The best shape of cluster for the Kondo lattice model on the cubic lattice of columnar dimers at n = 1

Spin-½ electrons move on an infinite three-dimensional lattice with sites A and B in each cell. Each site i also has a localized spin ½, labelled i′. Each cell's bonds, with the far end's cell offset in brackets, are of three types:
  α (dimers): A–B, with t = 1
  β (between dimers): B–A(1,0,0), with t = 0.5
  γ (between dimers): A–A(0,1,0), B–B(0,1,0), A–A(0,0,1), B–B(0,0,1), with t = 0.5
Each site has six bonds.

  H = −Σ_bonds t T_ij + Σ_sites J_K S_i·S_i′,

with T_ij = Σ_σ (c†_iσ c_jσ + h.c.) and S_i the spin at i. Here J_K = −4. There is n = 1 electron per site, and e is the ground-state energy per site.

Which of these clusters of four sites gives the highest lower bound on e? Sites are named by position, so B100 is site B of cell (1,0,0).
  (a) A000 B000 A001 A100
  (b) A010 B010 A100 A110
  (c) A000 B000 B001 A101
  (d) A000 B000 B001 A100

Bounds are rounded outwards (lower ones down, upper ones up). Gaps come from the printed numbers.

Averaging a ground state over the lattice's symmetries keeps its energy and gives equivalent terms equal means. All sites are equivalent. So if a cluster operator h has the same total coefficient, for each type of term, as one cell of H, then 2e = ⟨h⟩, which is at least the lowest level λ of h over all sectors of particle number and Sᶻ. Particle–hole symmetry makes a chemical potential unnecessary. A cluster's means refer to the lowest state of h, or to a mixture if there are several. A cell has one α bond, one β bond and four γ bonds, so with the sites numbered as listed, equal weights are:
cluster | bonds | shape | weight of a bond (α, β, γ) | of a site
(a) | α 12, β 24, γ 13 | path | 1, 1, 4 | 1/2
(b) | α 12, β 24, γ 34 | path | 1, 1, 4 | 1/2
(c) | α 12, β 34, γ 23 | path | 1, 1, 4 | 1/2
(d) | α 12, β 24, γ 23 | star | 1, 1, 4 | 1/2

Upper bounds come from trial states. Uncorrelated sites, filled at random so as to minimize just the on-site terms, have energy −1. A Fermi sea among frozen local spins (hardly any net spin) gives e ≤ −1.6832. Separate rods holding 13/24 of the bonds, in matrix-product states of bond dimension 50, give e ≤ −1.5670. A gap is the distance from a lower bound to −1.6832, relative to the energy −1 + 1.6832 = 0.6832 gained over the uncorrelated sites.

N lists the particle numbers in one optimal mixture, with uncertified probabilities.
cluster | equal weights | optimized weights | gap | N | seconds
(a) | −3.0580 | −2.9975 | 192% | 4 | 0.2
(b) | −3.3478 | −3.3329 | 241% | 4 | 0.2
(c) | −2.9338 | −2.8112 | 165% | 4 | 0.2
(d) | −2.8807 | −2.6375 | 140% | 2 (0.014), 3 (0.183), 4 (0.605), 5 (0.184), 6 (0.014) | 0.4

Cluster (d) is best either way. Reweighting helps (d) most, by 0.2432.

The weights of (b) round to
  h = −T_12 − 0.5 T_24 − 2 T_34 − 2.68 S_2·S_2′ − S_3·S_3′ − 4.32 S_4·S_4′.
With 0, 1, 2, … electrons the lowest levels are about 0.00, −2.79, −4.59, −5.88, −6.666, −5.88, −4.59, −2.79, 0.00. The proved minimum gives e ≥ −6.6657/2 ≥ −3.3329.

The weights of (c) round to
  h = −T_12 − 0.5 T_34 − 2 T_23 − 0.61 S_1·S_1′ − 4.68 S_2·S_2′ − 2.71 S_3·S_3′.
The levels are about 0.00, −3.16, −5.16, −5.46, −5.622, −5.46, −5.16, −3.16, 0.00. The proved minimum gives e ≥ −5.6224/2 = −2.8112.

For (d), h is the sum over rows of the coefficient times the average of the operators.
operators | equal share | mean at equal shares (uncertified) | optimized coefficient, rounded
S_i·S_i′, total −8:
  S_1·S_1′ | 1/4 | 0.22 | 0
  S_2·S_2′ | 1/4 | 0.09 | −8
  S_3·S_3′ | 1/4 | 0.12 | 0
  S_4·S_4′ | 1/4 | 0.24 | 0
The terms that leave no choice add −T_12 − 0.5 T_24 − 2 T_23.
The levels are about 0.00, −3.50, −5.275, −5.275, −5.275, −5.275, −5.275, −3.50, 0.00. The proved minimum gives e ≥ −5.2750/2 = −2.6375. Equal weights let ⟨S_4·S_4′⟩ exceed ⟨S_2·S_2′⟩ by 0.15, and the optimum brings both to about 0.13.

The gap 0.9543 of (d) splits among the terms of H by the difference of their uncertified means:
term | coefficient per site | mean in the bound | in the best trial state | part of the gap
T_ij on α bonds | −0.5 | 0.801 | 0.964 | −0.082
T_ij on β bonds | −0.25 | 0.400 | 0.451 | −0.013
T_ij on γ bonds | −1 | 1.601 | 0.416 | 1.185
S_i·S_i′ | −4 | 0.134 | 0.168 | −0.136

Two shapes can share H, each adding its own λ. Pairing (d) with (a), (b) or (c) gains nothing at this precision.

Result: −2.6375 ≤ e ≤ −1.6832, a gap of 140%. The lower bound comes from cluster (d), as worked above.

With J_K tripled, the optimized bounds become (a) −4.2716, (b) −4.5669, (c) −4.1022 and (d) −3.9986, so the lead is unchanged.